Deep tunnelling of CD₃ in trichloro(methyl)silane

The CD₃ group of trichloro(methyl)silane (SMILES C[Si](Cl)(Cl)Cl) turns about its C–Si bond. In cm⁻¹, on 2π-periodic functions,

H = −2.65 d²/dφ² + V, V = 679(1 − cos 3φ)/2 + 2(1 − cos 6φ)/2.

V was fitted to MP2/def2-TZVP energies along a relaxed scan, and F = 2.65 comes from the reduced moment of inertia; the rounded numbers define H.

The ground state, of energy E₀, has period 2π/3. The lowest level whose state gains a phase exp(2πi/3) over that angle lies higher by δ. Bound δ without subtracting two energies. All claims are about this model, not about experiment.

Bounds on E₀, δ and the integrals M and R are rounded outwards (lower ones down, upper ones up), but the tabulated q± and ψ± to the nearest. Ratios, percentages and bounds on δ come from the printed numbers.

Put θ = 3φ, let ψ be the ground state, and write M = ∫ψ² dθ and R = ∫ψ⁻² dθ over one period. Write the other state as fψ, with f(θ + 2π) = exp(2πi/3)f(θ). Then δ = min 23.85∫ψ²|f′|²/∫ψ²|f|². Over any period f changes by √3|f|, so by Cauchy–Schwarz 3|f|² ≤ R∫ψ²|f′|², and δ ≥ 71.55/(MR). Since 4·2 < 679, V rises all the way from θ = 0 to π, and ψ falls. Now try f = 1 + (exp(2πi/3) − 1)t, with t(θ) = R⁻¹∫₀^θ ψ⁻². It has |f|² = 1 − 3t(1 − t), and ψ²t ≤ θ/R up to π, so ∫ψ²|f|² ≥ M − 3π²/R and δ ≤ 71.55/(MR − 3π²).

A rough E₀ is enough. With c = cos θ, exp(2.55c) has local energy 186.4154 − 278.6825c + 153.0846c² ≥ 59.5, which is Barta's lower bound. The state cos^10(θ/2) has ⟨c⟩ = 10/11 and energy 23.85·10²/76 + 679/22 + 2·21/(11·12) ≈ 31.38 + 30.86 + 0.32. So 59.5 ≤ E₀ ≤ 62.6.

Start at the barrier top with ψ = 1, ψ′ = 0, and follow ψ″ = qψ, q = (V − E₀)/23.85, into the well. By Sturm's comparison a larger q makes ψ larger. On 6 steps of 30°, use q₊ = (max V − 59.5)/23.85 or q₋ = (min V − 62.6)/23.85, with values of ψ± at each step's end:

θ | V | q₋ | q₊ | ψ₋ | ψ₊
180° to 150° | 679.0 to 634.0 | 23.96 | 25.97 | 6.53 | 7.24
150° to 120° | 634.0 to 510.8 | 18.79 | 24.09 | 66.8 | 96.0
120° to 90° | 510.8 to 341.5 | 11.69 | 18.92 | 452 | 996
90° to 60° | 341.5 to 171.3 | 4.556 | 11.82 | 1760 | 6810
60° to 30° | 171.3 to 46.0 | −0.6967 | 4.686 | 3600 | 26800
30° to 0° | 46.0 to 0.0 | −2.625 | −0.5667 | held | 55800

The first entries are cosh(4.895π/6) and cosh(5.097π/6). ψ₋ is held constant from the step on which it would turn down, since the true ψ keeps rising. Integrating exactly, M ≤ 2∫ψ₊² ≤ 2.20×10⁹ and R ≤ 2∫ψ₋⁻² ≤ 0.409, which already proves δ ≥ 7.95×10⁻⁸ cm⁻¹. The table refines the steps, and its starred rows use 62.423 ≤ E₀ ≤ 62.426, from 11 plane waves and a Schur complement.

steps | M | R | δ | upper/lower | time
6 | [2.29×10⁷, 2.20×10⁹] | [0.392, 0.409] | [7.95×10⁻⁸, 7.98×10⁻⁶] | 100 | 1 ms
20 | [1.30×10⁸, 5.44×10⁸] | [0.3929, 0.3960] | [3.32×10⁻⁷, 1.41×10⁻⁶] | 4.2 | 2 ms
100 | [2.24×10⁸, 3.25×10⁸] | [0.3933, 0.3947] | [5.57×10⁻⁷, 8.13×10⁻⁷] | 1.46 | 8 ms
500 | [2.49×10⁸, 2.93×10⁸] | [0.3934, 0.3945] | [6.19×10⁻⁷, 7.31×10⁻⁷] | 1.18 | 40 ms
2500 | [2.54×10⁸, 2.87×10⁸] | [0.3934, 0.3945] | [6.31×10⁻⁷, 7.17×10⁻⁷] | 1.14 | 200 ms
2500* | [2.560×10⁸, 2.588×10⁸] | [0.394399, 0.394415] | [7.009×10⁻⁷, 7.087×10⁻⁷] | 1.011 | 200 ms
20000* | [2.5718×10⁸, 2.5756×10⁸] | [0.3944054, 0.3944081] | [7.043×10⁻⁷, 7.054×10⁻⁷] | 1.0016 | 1.5 s

At 2500 steps the rough E₀ accounts for 92% of ln(upper/lower). In the end E₀ is known to 0.003 cm⁻¹ and δ to 1.1×10⁻⁹, or 0.16% of itself; subtraction would need both levels to 11 digits (uncertified, it gives 7.0485×10⁻⁷). Half a tunnelling period of the CD₃ group in trichloro(methyl)silane is about 2.4×10⁻⁵ s. Mathieu's deep-well formula 143.1·√(2/π)·s^(3/4)·exp(−4√s), with s = 679/23.85 ≈ 28.4696 and the term 2(1 − cos 6φ)/2 ignored, gives 7.57×10⁻⁷, or 1.07 times the lower bound.

Gaps and ratios use the printed bounds unless stated. Intermediate decimals and uncertified values are each rounded from full precision. The final bounds are the row with 20000 steps, and the worked staircase is the first row.